Band minimum with Raman-type spin–orbit coupling, in an oblique lattice with plane group p2

A spin-½ particle in the infinite plane has H = p² + 0.3 p₁σy + 0.05 σz + V, where p₁ and p₂ are the components of −i∇ along ∇x and across it (on the side of ∇y), and

V = 0.4 C₁ + 0.2 C₂
C₁ = cos x
C₂ = cos(x − y)

The coordinates are the phases bᵢ·r of the cell's reciprocal basis, so ∇² = ∂x² + 0.5∂x∂y + 2∂y², with energies in units of ħ²b₁²/2m. Reciprocal vectors G = (h, j) have integer entries, and |G|² = h² + 0.5hj + 2j². Bound its least energy E₁ over all Bloch vectors. Γ is the point k = 0.

Bounds are rounded outwards (lower ones down, upper ones up), and squared distances are rounded up. Percentages come from the printed numbers.

Term by term, V ≥ v = −(0.4×1 + 0.2×1) = −0.6. First bound E₀, the least energy of p² + V, whose eigenfunction is positive and so fully symmetric.

function | t = p² | mean square
f₁ = 1 | 0 | 1
f₂ = cos x | 1 | 1/2
f₃ = cos y | 2 | 1/2
f₄ = cos(x − y) | 2.5 | 1/2
f₅ = cos 2x | 4 | 1/2
f₆ = cos(2x − y) | 5 | 1/2

C₁f₁ = f₂
C₂f₁ = f₄
Vf₁ = 0.4 f₂ + 0.2 f₄
C₁f₂ = (1/2) f₁ + (1/2) f₅
C₂f₂ = (1/2) f₃ + (1/2) f₆
Vf₂ = 0.2 f₁ + 0.1 f₃ + 0.2 f₅ + 0.1 f₆

Orthogonal to f₁ and f₂, p² + V ≥ t + v ≥ 2 − 0.6 = 1.4. So E = −0.086 is a lower bound if the Schur complement of p² + V − E on f₁ and f₂ is nonnegative. Each other function lowers that by at most the product of its couplings over t + v − E, which leaves [[a, b], [b, c]], with
a = 0.086 − 0.02/1.986 ≥ 0.0759
c = 0.543 − 0.005/1.486 − 0.02/3.486 − 0.005/4.486 ≥ 0.5327
b = 0.2
As a > 0 and ac ≥ b², E₀ ≥ −0.086. From above, f₁ + u f₂ has energy (0.4 u + 0.5 u²)/(1 + 0.5 u²), and u = −0.37 gives E₀ ≤ −0.074. More functions give −0.08324 ≤ E₀ ≤ −0.08323.

Without V the least energy is min [p² − √(0.09 p² + 0.0025)] = −0.05, so E₁ ≥ −0.6500. Multiplying the minimizing spinor plane wave by that eigenfunction gives E₁ ≤ E₀ − 0.05 ≤ −0.1332. Completing squares, H = (p₁ + 0.15σy)² + p₂² − 0.0225 + 0.05σz + V. A gauge field, even a matrix one, can't bring the kinetic energy below that of the spinor's modulus, so this diamagnetic inequality gives E₁ ≥ E₀ − 0.0225 − 0.05 ≥ −0.1558. Or give a share s of p² to the spin terms and the rest to V, and add the two parts' least energies. These rows include the best of s = 0.1, 0.2, …, 0.9:

s | spin part ≥ | lattice part ≥ | E₁ ≥
0.2 | −0.1181 | −0.1013 | −0.2194
0.4 | −0.0674 | −0.1284 | −0.1958
0.6 | −0.0542 | −0.1724 | −0.2266

V's symmetries, with the spin turned to match, leave 1/2 of the zone, a polygon with corners (4/31, −16/31), (−4/31, 16/31), (19/31, −14/31), (12/31, 14/31) and (12/31, −17/31). Keep 78 spinor waves, and use H ≥ p² − 0.3 |p| − 0.65 on the rest, with |p| ≥ |G| − max |k|, in a Schur complement at energy 0.7, to get a lower matrix. Cut the domain into cells, and let μ be the lower matrix's least eigenvalue at k, which is at most the lowest band there. For any point c, μ − |k − c|² is concave in k, so its least value at the corners bounds the whole cell. With rounded entries, eight triangles give E₁ ≥ −0.1483:

corners | μ there | c | squared distance to c | least difference
(0, 0), (−4/31, 16/31), (6/31, 7/31) | −0.1388, 0.3006, −0.0223 | (0.01, 0.04) | 0.0035, 0.4397, 0.1198 | −0.1423
(4/31, −16/31), (0, 0), (8/31, −1/31) | 0.3006, −0.1388, −0.1181 | (0.09, −0.04) | 0.4457, 0.0095, 0.0291 | −0.1483
(4/31, −16/31), (19/31, −14/31), (8/31, −1/31) | 0.3006, 0.2981, −0.1181 | (0.25, −0.08) | 0.4215, 0.3405, 0.0049 | −0.1230
(4/31, −16/31), (19/31, −14/31), (12/31, −17/31) | 0.3006, 0.2981, 0.2981 | (0.37, −0.48) | 0.0651, 0.0641, 0.0091 | 0.2340
(6/31, 7/31), (−4/31, 16/31), (12/31, 14/31) | −0.0223, 0.3006, 0.2981 | (6/31, 7/31) | 0, 0.2259, 0.1613 | −0.0223
(8/31, −1/31), (0, 0), (6/31, 7/31) | −0.1181, −0.1388, −0.0223 | (0.09, 0) | 0.0277, 0.0081, 0.1244 | −0.1469
(8/31, −1/31), (6/31, 7/31), (12/31, 14/31) | −0.1181, −0.0223, 0.2981 | (0.27, 0.01) | 0.0040, 0.0908, 0.4297 | −0.1316
(8/31, −1/31), (19/31, −14/31), (12/31, 14/31) | −0.1181, 0.2981, 0.2981 | (0.33, 0) | 0.0085, 0.4241, 0.4241 | −0.1266

Ritz's value at Γ gives E₁ ≤ −0.138776. The slack is the distance to the best upper bound, as a share of E₀ − E₁ ≈ 0.0555. Now bisect the worst cell repeatedly, each half keeping its parent's bound if that is better. Here the corner values and distances aren't rounded.

method | E₁ ≥ | slack | time
diamagnetic | −0.1558 | 31% | –
sharing, s = 0.4 | −0.1958 | 103% | –
three triangles | −0.2328 | 169% | 17 ms
eight triangles | −0.1478 | 16% | 64 ms
30 triangles | −0.13897 | 0.35% | 0.3 s
120 triangles | −0.138777 | 0.0018% | 1.1 s

So −0.138777 ≤ E₁ ≤ −0.138776. The spin terms gain between 1.11 and 1.12 times what they do without V. At other couplings:

spin–orbit terms times | E₀ − E₁ | without V | a near-best k
0.5 | [0.0513, 0.0514] | 0.0500 | (0, 0)
1 | [0.0555, 0.0556] | 0.0500 | (0, 0)
1.5 | [0.0688, 0.0689] | 0.0630 | (0.18, 0.0005)